The occupation of π₄ in isoxazole from energy bounds alone

Isoxazole, C₃H₃NO, is the planar ring O–N–CH–CH–CH, numbered 1 to 5 in that order. The ring atoms lie on a circle in the yz plane, with z pointing from its centre to O1 and numbers increasing from +z towards +y, and outside bonds are radial. It has O1–N2 = 1.38, N2–C3 = 1.31, C3–C4 = 1.43, C4–C5 = 1.37, C5–O1 = 1.33 and C–H = 1.09 Å. Ĥ is the Coulomb Hamiltonian of 6 π electrons (30 more are frozen) in 5 orbitals: π₁² π₂² π₃² of Hartree–Fock (RHF) in cc-pVDZ, and the 2 virtual π combinations closest to the STO-3G space. Its rounded integrals define a finite-basis problem, not the continuum one. Energies are in mEh, with totals counted from E(RHF) = −244.600 Eh. The Fock levels are π₁ −661 (57% on O1), π₂ −429 (40% on C3), π₃ −363 (37% on C4), π₄ 211 (32% on C5) and π₅ 331 (38% on C4). Percentages are uncertified weights of orbitals on atoms and, below, of vectors in excitations i → a of the RHF determinant (only the largest are listed).

ψ is the lowest of 50 ¹A′ states (in Cs), and A is the occupation of π₄, the number of electrons in that orbital. Operators are projected on these states. Enclose ⟨A⟩ in ψ from the concavity of the lowest energy of Ĥ + λA, using a sharp floor under the second level and these trial states, found anew at each λ in fixed orbitals: Ritz vectors in the Hartree–Fock determinant's Krylov spaces. Bounds are rounded outwards. Widths are taken from the printed bounds; other table entries, intermediate steps and diagnostics use unrounded values.

As exceptions, the worked example's bounds on ⟨A⟩, its δ, each λ* and ratios quoted in the text come from the printed numbers. The Ritz bound U is rounded up, and Temple's L down.

The RHF value is 0. A's spectrum lies between A₋ = 0 and A₊ = 2. With ψ as a trial state, the lowest ¹A′ level of Ĥ + λA obeys E₀(λ) ≤ E₀(0) + λ⟨A⟩. So ⟨A⟩ is enclosed by a Ritz bound U ≥ E₀(0) and Temple's L = E − σ²/(β − E) ≤ E₀(±λ), where E and σ are a trial state's mean energy and spread. β is the second level (at λ = 0, 29% π₂ → π₄) rounded down, and is proved by an untimed Cholesky factorization after lifting the lowest state. λ is in mEh.

Krylov 4 (4 functions) has U = −52.589. At λ = 100, L = −45.9666 − 12.920²/(332 + 45.9666) ≈ −46.409, so ⟨A⟩ ≥ (−46.409 + 52.589)/100 ≈ 0.061. At λ = −50, L = −57.0954 − 21.492²/(214 + 57.0954) ≈ −58.800, so ⟨A⟩ ≤ (−52.589 + 58.800)/50 ≈ 0.125.
λ | E | σ | β | L | ⟨A⟩
−200 | −81.068 | 49.2 | 46 | −100.139 | ≤ 0.238
−100 | −62.858 | 27.4 | 164 | −66.164 | ≤ 0.136
−50 | −57.095 | 21.5 | 214 | −58.800 | ≤ 0.125
−20 | −54.269 | 18.9 | 242 | −55.474 | ≤ 0.145
−10 | −53.411 | 18.1 | 251 | −54.493 | ≤ 0.191
0 | −52.589 | 17.5 | 260 | −53.564 | –
20 | −51.049 | 16.2 | 277 | −51.851 | ≥ 0.036
50 | −48.961 | 14.7 | 300 | −49.580 | ≥ 0.060
100 | −45.967 | 12.9 | 332 | −46.409 | ≥ 0.061
200 | −41.293 | 11.5 | 372 | −41.611 | ≥ 0.054
500 | −32.852 | 13.5 | 412 | −33.260 | ≥ 0.038

Summed over excited states, the uncertified curvature −E₀″(0) is χ = 2×0.112²/387 (61% π₃ → π₄) + 2×0.0649²/471 (45% π₂ → π₄) + 2×0.136²/656 (31% π₁ → π₅) + 2×0.203²/675 (36% π₃² → π₄²) + … ≈ 0.000388. If the uncertainty δ = U − L(0) = 0.975 and χ stayed constant, ±λ would give a width of 2δ/λ + χλ, which is least, 0.055, at λ* = √(1.950/0.000388) ≈ 71. Of the actual 0.064, rounding aside, about 43% comes from curvature, 41% from the errors of L and the rest from the error of U. Upper bounds E cannot replace L: doing so at λ = ±10 would claim [0.0787, 0.0821], and miss the true 0.0835.

For each trial space, trying round λ in a range set by λ*, the excitation gap and A's spread, and with the width in units of 0.0835, the distance from RHF's 0 to the uncertified true 0.0835:
trial | dimension | ms each | δ | λ* | best λ tried | lower | upper | width
RHF | 1 | <0.1 | 170 | 940 | 2000, −100 | A₋ | A₊ | 24
Krylov 2 | 2 | <0.1 | 20 | 320 | 500, −100 | 0.01 | 0.46 | 5.4
Krylov 4 | 4 | 0.1 | 0.97 | 71 | 100, −50 | 0.061 | 0.125 | 0.77
Krylov 6 | 6 | 0.2 | 0.075 | 20 | ±20 | 0.076 | 0.093 | 0.20
Krylov 8 | 8 | 0.2 | 0.0022 | 3.4 | ±5 | 0.0821 | 0.0850 | 0.035

From Krylov 4 to Krylov 8, δ shrinks 440-fold and the width 22-fold. The largest changes of occupation from RHF are π₁ −0.013, π₂ −0.052, π₃ −0.069, π₄ +0.083 and π₅ +0.051 (uncertified).